Exactly solvable pieces for the SU(6) Heisenberg model on the J₁–J₂ face-centred cubic lattice, J = (1, 1/3)

SU(6) spins, each with six colours, sit on the infinite J₁–J₂ face-centred cubic lattice. Its 3D cell has one site (A), and A(1,0,0) is A shifted by (1,0,0) cells. Each cell's nine bonds form two symmetry classes:
class 1, J₁ = 1: A–A(1,0,0), A–A(0,1,0), A–A(0,0,1), A–A(1,−1,0), A–A(1,0,1), A–A(0,1,1) (first neighbours, making a connected net)
class 2, J₂ = 1/3: A–A(1,1,1), A–A(1,−1,1), A–A(1,−1,−1) (second neighbours, making separate nets)
H = Σ J Pᵢⱼ counts each bond once, and Pᵢⱼ swaps two sites' colours. Bound the ground-state energy per site, e.

Decimal bounds are rounded outwards (lower ones down, upper ones up). Gaps and percentages come from the printed numbers.

Let pₖ be the mean of ⟨P⟩ over class k. The classes have 6 and 3 bonds per site, so e = 6p₁ + p₂. An operator inequality on a small piece, averaged over its symmetry copies, constrains p₁ and p₂ in any state. Minimizing e under such constraints gives a lower bound. A piece's sites are numbered as listed. The sum C of all swaps within a set equals Σ (column − row) over the boxes of its Young diagram, which has at most six rows, and subsets' diagrams combine by the Littlewood–Richardson rule. Diagrams are given by row lengths, in the order of the C terms.

Single bonds allow −1 ≤ p₁, p₂ ≤ 1, so e ≥ −7, with the optimum p = (−1, −1).

Stars.
(a) On the twelve-arm star {A, A(1,0,0), A(−1,0,0), A(0,1,0), A(0,−1,0), A(0,0,1), A(0,0,−1), A(1,−1,0), A(−1,1,0), A(1,0,1), A(−1,0,−1), A(0,1,1), A(0,−1,−1)}, P₁₂+P₁₃+P₁₄+P₁₅+P₁₆+P₁₇+P₁₈+P₁₉+P₁,₁₀+P₁,₁₁+P₁,₁₂+P₁,₁₃ = C(1…13) − C(2…13) has minimum −5, at [3,3,2³,1] [3,3,2³] (C = −17, −12), [3³,2,1,1] [3³,2,1] (C = −14, −9), [4,2⁴,1] [4,2⁴] (C = −15, −10) and others, and next −4. Its twelve bonds of class 1 give 12p₁ ≥ −5, which the last optimum's −12 violates.
(b) On the 18-arm star {A, A(1,0,0), A(−1,0,0), A(0,1,0), A(0,−1,0), A(0,0,1), A(0,0,−1), A(1,−1,0), A(−1,1,0), A(1,0,1), A(−1,0,−1), A(0,1,1), A(0,−1,−1), A(1,1,1), A(1,−1,1), A(1,−1,−1), A(−1,1,1), A(−1,1,−1), A(−1,−1,−1)}, the sum of the 18 swaps = C(1…19) − C(2…19) has minimum −5, at [4³,3,3,1] [4³,3,3] (C = −14, −9), [4⁴,2,1] [4⁴,2] (C = −12, −7), [5,4,3³,1] [5,4,3³] (C = −11, −6) and others, and next −4. Its twelve class-1 and six class-2 bonds give 12p₁ + 6p₂ ≥ −5, which the last optimum's −18 violates.
By (a) and (b), e = (1/3)(12p₁) + (1/6)(12p₁ + 6p₂) ≥ −5/3 − 5/6 = −5/2, now at p = (−5/12, 0).

Simplices gain nothing, as p = (−5/12, 0) still satisfies all 4 inequalities kept for these pieces, which aren't listed here.

Complete multipartite pieces.
(c) On the complete bipartite graph of 2 + 8 sites {A, A(1,0,0), A(0,1,0), A(0,0,−1), A(1,−1,0), A(1,0,1), A(0,1,1), A(0,−1,−1), A(1,1,1), A(1,−1,−1)}, the sum of the 16 swaps = C(1…10) − C(3…10) − C(1,2) has minimum −8, at [2⁴,1,1] [2⁴] [1,1] (C = −17, −8, −1), [3,2,2,1³] [3,2,2,1] [1,1] (C = −13, −4, −1), [3,3,1⁴] [3,3,1,1] [1,1] (C = −11, −2, −1) and others, and next −7. Its twelve class-1 and four class-2 bonds give 12p₁ + 4p₂ ≥ −8, which the last optimum's −5 satisfies.
They gain nothing, as p = (−5/12, 0) still satisfies all 11 inequalities kept for these pieces. The others aren't listed here.

Pieces with weighted inner bonds gain nothing, as p = (−5/12, 0) still satisfies all 139 inequalities kept for these pieces, which aren't listed here.

Trial states give upper bounds.
A group of n sites, antisymmetrized in n colours, has P = −1 inside. Between groups of n and m sites with s colours in common, ⟨P⟩ = s/(nm).
Colour {A, A(−1,0,0), A(0,−1,0), A(1,−1,0), A(0,−1,−1)} with 1,2,3,4,5 and {A(0,0,1), A(1,0,1), A(0,1,1), A(1,0,2), A(0,1,2)} with 1,2,3,4,6, and repeat by (2,−1,1), (1,−1,−2) and (0,2,0). Then p₁ = (16 × (−1) + 32 × 4/25 + 12 × 1/5)/60 = −53/375 and p₂ = (3 × (−1) + 16 × 4/25 + 11 × 1/5)/30 = 22/375, so e ≤ −296/375 < −0.7893.
Colour {A, A(−1,0,0), A(0,−1,0), A(0,0,1), A(−1,−1,0), A(0,−1,1)} with 1,2,3,4,5,6, and repeat by (1,0,2), (1,−1,−1) and (0,2,0). Then p₁ = (11 × (−1) + 25 × 1/6)/36 = −41/216 and p₂ = (2 × (−1) + 16 × 1/6)/18 = 1/27, so e ≤ −119/108 < −1.1018.
Random colours have e = 7/6, and the second state gains 245/108 on that.

Each row keeps the pieces above it, except in the last column. Gaps run from the exact fractions above to the −119/108 of the second state, relative to that gain.
pieces added | inequalities kept for these pieces (the strongest for each left side) | e ≥ | gap | e ≥ from these and single bonds
single bonds | 4 | −7.0000 | 260% | −7.0000
stars | 4 | −2.5000 | 62% | −2.5000
simplices | 4 | −2.5000 | 62% | −7.0000
complete multipartite pieces | 11 | −2.5000 | 62% | −5.0000
pieces with weighted inner bonds | 139 | −2.5000 | 62% | −5.5000
The last column also rests on:
  4p₁ − p₂ ≥ −3, from weights 2 (1–2, 1–3) and −1 (2–3) on the triangle {A, A(1,0,0), A(0,1,1)}
  24p₁ + 9p₂ ≥ −24, from weights 3 (1–4, 1–5, 1–6, 1–7, 2–4, 2–5, 2–6, 2–7, 3–4, 3–5, 3–6, 3–7) and −1 (1–2, 1–3, 2–3) on the 7-site piece {A, A(1,0,0), A(0,1,0), A(0,0,−1), A(1,0,1), A(0,1,1), A(1,1,1)}
  for complete multipartite pieces, e = 3p₁ + (1/4)(12p₁ + 4p₂) ≥ −3 − 2 = −5
  for pieces with weighted inner bonds, e = (1/2)(4p₁ − p₂) + (1/6)(24p₁ + 9p₂) ≥ −3/2 − 4 = −11/2
Of the inequalities kept in all rows together, 153 aren't printed above, as no bound in the table needs them.

So −2.5000 ≤ e ≤ −1.1018. The second state leaves slack 49/18 in (a) and 53/18 in (b). Multiplied by 1/3 and 1/6, that is 65% and 35% of the gap of 151/108. With e ≤ −119/108, single bonds and the lettered inequalities force −0.417 ≤ p₁ ≤ −0.067; p₂ ≥ −0.700. Separable pairs have p₁ ≥ 0, so there are entangled bonds in class 1.

With unweighted pieces alone, the bound depends on the number of colours as follows:
colours | inequalities that decide | e ≥
2 | 3p₁ ≥ 0 (triangle); 8p₁ + 2p₂ ≥ 2 (5-site simplex) | 1
3 | 12p₁ ≥ −2 (twelve-arm star); 12p₁ + 6p₂ ≥ −2 (18-arm star) | −1
4 | 12p₁ ≥ −3 (twelve-arm star); 12p₁ + 6p₂ ≥ −3 (18-arm star) | −3/2
5 | 12p₁ ≥ −4 (twelve-arm star); 12p₁ + 6p₂ ≥ −4 (18-arm star) | −2
6 | 12p₁ ≥ −5 (twelve-arm star); 12p₁ + 6p₂ ≥ −5 (18-arm star) | −5/2
8 | 12p₁ ≥ −7 (twelve-arm star); 12p₁ + 6p₂ ≥ −7 (18-arm star) | −7/2